Quantum bond vibrations in a C₂₈H₁₆ skeleton with seven six-membered rings

In a Su–Schrieffer–Heeger model without Coulomb terms, 28 π electrons in all, each of spin ½, move on 28 carbon atoms, bonded along 1–2–3–4–5–6–7–8–9–10–11–12–13–14–15–16–17–18–19–14, 1–22–23–24–25–20–21–22, 3–28–27–26–5, 4–21, 6–11, 7–20, 10–15. The one-electron matrix h has −t on each of the 34 bonds, and each t is the coordinate of its own untruncated oscillator, with the potential (t − 1)²/κ and the quantum ω. In units of an unstrained bond's hopping, κ = 1 and ω = 0.1. Enclose the ground energy E, counted from the free oscillators' zero-point energy.

Bounds are rounded outwards (lower ones down, upper ones up), and both terms of a bond's energy are rounded so as to lower it. The tables' gaps come from the printed numbers.

At t = 1, det(x + h) = x²⁸ − 34x²⁶ + 509x²⁴ − 4440x²² + 25171x²⁰ − 97936x¹⁸ + 269157x¹⁶ − 529496x¹⁴ + 746895x¹² − 748675x¹⁰ + 522135x⁸ − 243950x⁶ + 71521x⁴ − 11641x² + 784. The occupied Hückel levels are −2.629, −2.392, −2.043, −2.017, −1.643, −1.524, −1.354, −1.320, −1.181, −1.076, −0.859, −0.830, −0.585, −0.456, which before rounding give −39.816. A Lewis structure that doubles 1–22, 2–3, 4–21, 5–26, 6–11, 7–8, 9–10, 12–13, 14–19, 15–16, 17–18, 20–25, 23–24, 27–28, at t = 2, gives E ≤ −14·3 = −42.

At any geometry the electrons' energy is at least −tr|X|, with X = h − μ, and tr|X| ≤ tr(A + XA⁻¹X)/2 for every matrix A > 0. That is quadratic in the t's, so H lies above a set of softened harmonic oscillators. For μ = 0 and a diagonal A, each atom adds −A/2. A bond gains −ct², with c the mean of 1/A on its two atoms, and its ground energy is −c/(1 − κc) + (ω/2)(√(1 − κc) − 1).
A = 2.6, as in McClelland's bound, gives E ≥ −28·1.3 − 34(0.625 + 0.0108) = −58.0172. Better, take A = 2.4 on the 16 atoms with two bonds and 2.8 on the twelve atoms with three bonds:
ten bonds of type 2–2: c = 5/12, 1 − κc = 7/12, energy −0.7143 − 0.0119
twelve bonds of type 2–3: c = 65/168, 1 − κc = 103/168, energy −0.6311 − 0.0109
twelve bonds of type 3–3: c = 5/14, 1 − κc = 9/14, energy −0.5556 − 0.01
So E ≥ −(16·2.4 + 12·2.8)/2 − 10·0.7262 − 12·0.642 − 12·0.5656 = −57.7532.

From above, relaxing the bonds to t = 1 + κp, with p the bond order, moves the levels to −4.06, −3.75, −3.24, −3.23, −2.64, −2.48, −2.21, −2.05, −1.89, −1.71, −1.40, −1.35, −1.05, −0.86, at an elastic cost of 12.034. From the unrounded levels, that determinant gives E ≤ −51.785, and mixing in states with one phonon and one electron–hole pair gives E ≤ −51.918 (70 ms). The unrounded levels' HOMO–LUMO gap goes from 0.912 to 1.717. The tables give upper minus lower bound relative to the upper bound's gain over Hückel, here 12.102. The choice A = |X|, with μ at the Fermi level, makes the inequality exact at one geometry. At the relaxed one its diagonal is 2.15, 2.15, 2.47, 2.42, 2.44, 2.38, 2.42, 2.16, 2.16, 2.42, 2.43, 2.16, 2.15, 2.47, 2.44, 2.16, 2.20, 2.21, 2.15, 2.44, 2.43, 2.47, 2.12, 2.22, 2.12, 2.12, 2.22, 2.11. The first two rows are worked above, and each later bound is a separate certificate with a full matrix A.
A | E ≥ | gap
a number | −58.0172 | 50%
by number of bonds | −57.7532 | 48%
|X| with every t ≈ 1.58 | −52.709 | 6.5%
|X| at the relaxed geometry | −52.332 | 3.4%
optimized (20 ms) | −52.325 | 3.4%

At the relaxed geometry the comparison potential touches the true one and is convex, so for classical nuclei that geometry is the global minimum (to 10⁻⁶ in energy). The optimized A leaves frequencies of 0.56 to 0.80 times ω. Against the determinant it loses 0.540, 1.1% of that in the potential's minimum and 98.9% in zero-point energy, while the phonon admixture gains 0.133. Uncertified:
bonds | Hückel p | relaxed t | mean t in the lower bound
1–2 | 0.78 | 1.83 | 1.81
1–22, 2–3 | 0.50 | 1.44 | 1.45
3–4, 21–22 | 0.53 | 1.56 | 1.55
3–28, 22–23 | 0.59 | 1.60 | 1.59
4–5 | 0.53 | 1.55 | 1.54
4–21 | 0.52 | 1.47 | 1.48
5–6 | 0.45 | 1.39 | 1.40
5–26, 20–25 | 0.62 | 1.64 | 1.63
6–7 | 0.59 | 1.64 | 1.62
6–11 | 0.52 | 1.52 | 1.51
7–8 | 0.57 | 1.55 | 1.55
7–20 | 0.43 | 1.38 | 1.39
8–9 | 0.72 | 1.75 | 1.74
9–10 | 0.57 | 1.55 | 1.54
10–11 | 0.55 | 1.60 | 1.59
10–15 | 0.47 | 1.43 | 1.43
11–12 | 0.52 | 1.47 | 1.47
12–13 | 0.76 | 1.81 | 1.80
13–14 | 0.51 | 1.46 | 1.46
14–15 | 0.54 | 1.58 | 1.57
14–19 | 0.57 | 1.57 | 1.56
15–16 | 0.59 | 1.57 | 1.57
16–17 | 0.70 | 1.73 | 1.72
17–18 | 0.62 | 1.59 | 1.59
18–19 | 0.71 | 1.73 | 1.72
20–21 | 0.54 | 1.55 | 1.54
23–24, 27–28 | 0.68 | 1.69 | 1.68
24–25, 26–27 | 0.66 | 1.65 | 1.64

one change | range of relaxed t | E ≥, relaxed A | E ≥, optimized A | E ≤ | gap
ω = 0.03 | as above | −51.949 | −51.949 | −51.826 | 1.0%
ω = 0.3 | as above | −53.424 | −53.371 | −52.143 | 10%
ω = 0.5 | as above | −54.516 | −54.379 | −52.333 | 16%
ω = 1 | as above | −57.246 | −56.763 | −52.711 | 31%
κ = 0.1 | 1.04 to 1.08 | −41.080 | −41.080 | −41.027 | 4.4%
κ = 0.2 | 1.08 to 1.16 | −42.339 | −42.339 | −42.238 | 4.2%
κ = 0.3 | 1.13 to 1.24 | −43.595 | −43.594 | −43.448 | 4.0%
κ = 1.2 | 1.45 to 2.01 | −54.820 | −54.812 | −54.342 | 3.2%
κ = 1.5 | 1.53 to 2.28 | −58.552 | −58.541 | −57.986 | 3.1%